Proving Temple's hypothesis for ¹A₁, ³B₂ and ¹B₂ in Be₃¹⁰⁺ (isosceles triangle with apex angle 120°, R = 0.8 bohr)

Two electrons move in the continuum around fixed nuclei: Be(1) and Be(3) are each a distance R from Be(2), at an angle of 120°, where R = 0.8. In atomic units Ĥ = h₁ + h₂ + 1/r₁₂, with h = −∇²/2 − 4/r_Be(1) − 4/r_Be(2) − 4/r_Be(3). Energies omit the nuclear repulsion, 2·16/0.8 + 16/1.3856 ≈ 51.547. The point group is C2v, with Be(1) at (0, 0.69, −0.13), Be(2) at (0, 0, 0.27) and Be(3) at (0, −0.69, −0.13). In each of the sectors ¹A₁ (totally symmetric), ³B₂ (transforming like y) and ¹B₂, the levels are E₀ ≤ E₁ ≤ …, with each multiplet counted once. How much repulsion must a bound on E₁ keep for Temple's inequality to bound E₀?

Bounds are rounded outwards (lower ones and ρ down, upper ones up). Gaps and widths come from the printed numbers, and the gaps are rounded up.

For a normalized ψ of K symmetrized correlated Gaussians, λ = ⟨Ĥ⟩ is an upper bound and r = (Ĥ − λ)ψ is the residual. If λ < ρ ≤ E₁, then (Ĥ − E₀)(Ĥ − ρ) ≥ 0, which gives Temple's E₀ ≥ λ − ‖r‖²/(ρ − λ). Even with half its kinetic energy, h is certified to stay above −29. So with T the electrons' kinetic energy and any s > 0, Ĥ + c ≥ (T + s)/2 for c = 58 + s/2. Dividing the product by Ĥ + c discounts the residual's short wavelengths, and gives the weighted bound E₀ ≥ λ − μ(ρ + c)/(ρ − λ) for a certified μ ≥ 2⟨r|(T + s)⁻¹|r⟩. Both norms are rounded up far enough to cover the rounding of λ.

The states of h below −3.52 are counted by the eigenvalues above 1 of its Birman–Schwinger kernel. Expanding that in 1950 Sturmians, with a bound on the rest, shows that eigenvalue number 29 is at most 0.985, so there are only 28: 12×a₁ + 7×b₂ + 6×b₁ + 3×a₂. Gaussian orbitals |i⟩ approximate those, and 3×b₁ + 3×b₂ + 5×a₁ + a₂ more, marked °, allow for correlation. Bounds on their residuals prove h ≥ Σ eᵢ|i⟩⟨i| − 3.52(1 − P), where P projects on all 40. These are the main ones used below, with their radius about the centre of charge, their mean inverse distance from each kind of centre (which shows where they sit) and their e:

orbital | √⟨r²⟩ | ⟨1/r_Be(1)⟩ | ⟨1/r_Be(2)⟩ | e
1a₁ | 0.522 | 1.58 | 3.38 | −18.707
1b₂ | 0.764 | 2.46 | 1.34 | −15.795
2a₁ | 0.741 | 2.15 | 2.35 | −14.248
3a₁ | 0.86 | 1.25 | 1.38 | −9.542
2b₂ | 1.0 | 1.20 | 1.34 | −7.936
3b₂ | 1.4 | 0.98 | 0.87 | −6.682
5a₁ | 1.2 | 0.93 | 1.16 | −6.490
4b₂ | 1.3 | 1.11 | 0.93 | −5.510
8b₂° | 1.2 | 2.06 | 1.24 | −3.047
10b₂° | 1.6 | 1.58 | 1.08 | −1.175
17a₁° | 1.3 | 1.24 | 3.07 | −0.807

Without repulsion a configuration has its bare energy, the sum of its e. A state with an electron outside P is only known to lie above −18.707 − 3.52 = −22.227, a ceiling on every bound from these orbitals. Bazley's projection restores part of the repulsion: by Cauchy–Schwarz, 1/r₁₂ is at least the operator that is (Q r₁₂ Q)⁻¹ on a set Q of configurations and 0 elsewhere, so that replacement lowers every level. A bound is set either by an eigenvalue of the matrix inside Q or by something left outside. Q starts from the lowest two configurations. Each later step adds the lowest one outside if that holds the bound down, and otherwise the one that gains most at that step. The first few give a certificate: with their bare energies D on a diagonal and a rounded matrix M ≥ Q r₁₂ Q, completing squares in D + M⁻¹ − x leaves as many negative ones as there are eigenvalues below x. That is done with the exact M⁻¹ and shown rounded, without terms under 0.0005, and rounding M and x can leave it a little below the table's row for the same configurations. The conclusions use each table's last row, and not these short certificates. Each table also shows how far below λ the two bounds on E₀ fall with that ρ, rounded up.

¹A₁ has 17·18/2 (a₁⊗a₁) + 10·11/2 (b₂⊗b₂) + 9·10/2 (b₁⊗b₁) + 4·5/2 (a₂⊗a₂) = 263 configurations. With K = 256 (40 s), λ = −35.432594, ‖r‖² = 1.57, s = 10, c = 63 and μ = 1.54×10⁻⁵.

added to Q | its bare energy | ρ set by | ρ | ρ − λ | Temple gap | weighted gap
nothing |  | 1a₁ 2a₁ | −32.96 | 2.472594 | 0.635 | 0.000188
(1a₁)² | −18.707 − 18.707 = −37.414 | 1a₁ 2a₁ | −32.96 | 2.472594 | 0.635 | 0.000188
1a₁ 2a₁ | −18.707 − 14.248 = −32.955 | (1b₂)² | −31.59 | 3.842594 | 0.409 | 0.000126
(1b₂)² | −15.795 − 15.795 = −31.590 | Q's matrix | −31.50 | 3.932594 | 0.400 | 0.000124
(2a₁)² | −14.248 − 14.248 = −28.496 | Q's matrix | −31.47 | 3.962594 | 0.397 | 0.000123
1a₁ 5a₁ | −18.707 − 6.490 = −25.197 | Q's matrix | −31.45 | 3.982594 | 0.395 | 0.000122
1a₁ 17a₁° | −18.707 − 0.807 = −19.514 | Q's matrix | −31.43 | 4.002594 | 0.393 | 0.000122
all 263 |  | Q's matrix | −31.27 | 4.162594 | 0.378 | 0.000118

Dropping the repulsion already gives ρ > λ. For the first three, with x = −31.493:

rows of M | rows of M⁻¹, to four decimals | diagonal of D + M⁻¹ − x
0.646  −0.184  0.147 | 1.6845  0.3546  −0.1563 | −4.2365
−0.184  0.749  −0.284 | 0.3546  1.5825  0.4227 | 0.1205
0.147  −0.284  0.940 | −0.1563  0.4227  1.2160 | 1.1190

The quadratic form is about −4.236(v₁ − 0.084v₂ + 0.037v₃)² + 1.125(v₃ + 0.364v₂)² + 0.0010v₂². Outside Q nothing is below (2a₁)² at −28.496, so E₁ ≥ −31.493.

³B₂ has 17·10 (a₁⊗b₂) + 9·4 (b₁⊗a₂) = 206 configurations. With K = 256 (34 s), λ = −33.3776407, ‖r‖² = 1.40, s = 10, c = 63 and μ = 1.07×10⁻⁵.

added to Q | its bare energy | ρ set by | ρ | ρ − λ | Temple gap | weighted gap
nothing |  | 1b₂ 2a₁ | −30.043 | 3.3346407 | 0.420 | 0.0001058
1a₁ 1b₂ | −18.707 − 15.795 = −34.502 | 1b₂ 2a₁ | −30.043 | 3.3346407 | 0.420 | 0.0001058
1b₂ 2a₁ | −15.795 − 14.248 = −30.043 | Q's matrix | −29.189 | 4.1886407 | 0.335 | 0.0000864
2a₁ 3b₂ | −14.248 − 6.682 = −20.930 | Q's matrix | −29.173 | 4.2046407 | 0.333 | 0.0000861
2a₁ 2b₂ | −14.248 − 7.936 = −22.184 | Q's matrix | −29.161 | 4.2166407 | 0.333 | 0.0000859
2a₁ 4b₂ | −14.248 − 5.510 = −19.758 | Q's matrix | −29.155 | 4.2226407 | 0.332 | 0.0000858
2a₁ 10b₂° | −14.248 − 1.175 = −15.423 | Q's matrix | −29.150 | 4.2276407 | 0.332 | 0.0000857
all 206 |  | Q's matrix | −29.109 | 4.2686407 | 0.328 | 0.0000850

Dropping the repulsion already gives ρ > λ. For the first three, with x = −29.175:

rows of M | rows of M⁻¹, to four decimals | diagonal of D + M⁻¹ − x
1.017  −0.225  −0.027 | 1.0272  0.1935  0.0415 | −4.2998
−0.225  1.233  −0.180 | 0.1935  0.8619  0.1065 | −0.0061
−0.027  −0.180  1.506 | 0.0415  0.1065  0.6775 | 8.9225

The quadratic form is about 8.922(v₃ + 0.005v₁ + 0.012v₂)² − 4.300(v₁ − 0.045v₂)² + 0.0013v₂². Outside Q nothing is below 1a₁ 2b₂ at −26.643, so E₁ ≥ −29.175, against the table's −29.173.

¹B₂ has 17·10 (a₁⊗b₂) + 9·4 (b₁⊗a₂) = 206 configurations. With K = 256 (38 s), λ = −32.7871934, ‖r‖² = 1.49, s = 10, c = 63 and μ = 1.28×10⁻⁵.

added to Q | its bare energy | ρ set by | ρ | ρ − λ | Temple gap | weighted gap
nothing |  | 1b₂ 2a₁ | −30.043 | 2.7441934 | 0.543 | 0.0001538
1a₁ 1b₂ | −18.707 − 15.795 = −34.502 | 1b₂ 2a₁ | −30.043 | 2.7441934 | 0.543 | 0.0001538
1b₂ 2a₁ | −15.795 − 14.248 = −30.043 | Q's matrix | −28.395 | 4.3921934 | 0.340 | 0.0001009
2a₁ 2b₂ | −14.248 − 7.936 = −22.184 | Q's matrix | −28.376 | 4.4111934 | 0.338 | 0.0001005
1b₂ 3a₁ | −15.795 − 9.542 = −25.337 | Q's matrix | −28.360 | 4.4271934 | 0.337 | 0.0001002
2a₁ 4b₂ | −14.248 − 5.510 = −19.758 | Q's matrix | −28.347 | 4.4401934 | 0.336 | 0.0000999
2a₁ 8b₂° | −14.248 − 3.047 = −17.295 | Q's matrix | −28.331 | 4.4561934 | 0.335 | 0.0000996
all 206 |  | Q's matrix | −28.102 | 4.6851934 | 0.319 | 0.0000954

Dropping the repulsion already gives ρ > λ. For the first three, with x = −28.38:

rows of M | rows of M⁻¹, to four decimals | diagonal of D + M⁻¹ − x
0.722  −0.177  −0.019 | 1.4855  0.4037  0.0580 | −4.6365
−0.177  0.664  −0.088 | 0.4037  1.6319  0.1376 | −0.0311
−0.019  −0.088  1.099 | 0.0580  0.1376  0.9219 | 7.1179

The quadratic form is about 7.118(v₃ + 0.008v₁ + 0.019v₂)² − 4.637(v₁ − 0.087v₂)² + 0.0012v₂². Outside Q nothing is below 1a₁ 2b₂ at −26.643, so E₁ ≥ −28.38, against the table's −28.376.

Below, E₀ is enclosed by λ and the smallest gap. Separate Ritz calculations bound E₁ from above. The width of E₀'s enclosure is given relative to the ionization energy (the ion's ground energy, from a separate trial function, less this level's upper bound: −18.690 + 35.432 = 16.742 for ¹A₁, −18.690 + 33.377 = 14.687 for ³B₂, −18.690 + 32.787 = 14.097 for ¹B₂).

sector | leading configurations of E₀ → E₁ (uncertified) | E₀ | width | E₁ | E₁ − E₀
¹A₁ | (1a₁)² (97%) → 1a₁ 2a₁ (78%) | [−35.432712, −35.432594] | 0.00070% | [−31.27, −31.098] | [4.162, 4.335]
³B₂ | 1a₁ 1b₂ (over 99%) → 1b₂ 2a₁ (over 99%) | [−33.3777257, −33.3776407] | 0.00058% | [−29.109, −29.061] | [4.268, 4.317]
¹B₂ | 1a₁ 1b₂ (98%) → 1b₂ 2a₁ (96%) | [−32.7872888, −32.7871934] | 0.00068% | [−28.102, −27.867] | [4.685, 4.921]

The lowest triplet is ³B₂, as the same methods give ³A₁ ≥ −31.752, ³B₁ ≥ −27.367 and ³A₂ ≥ −25.077.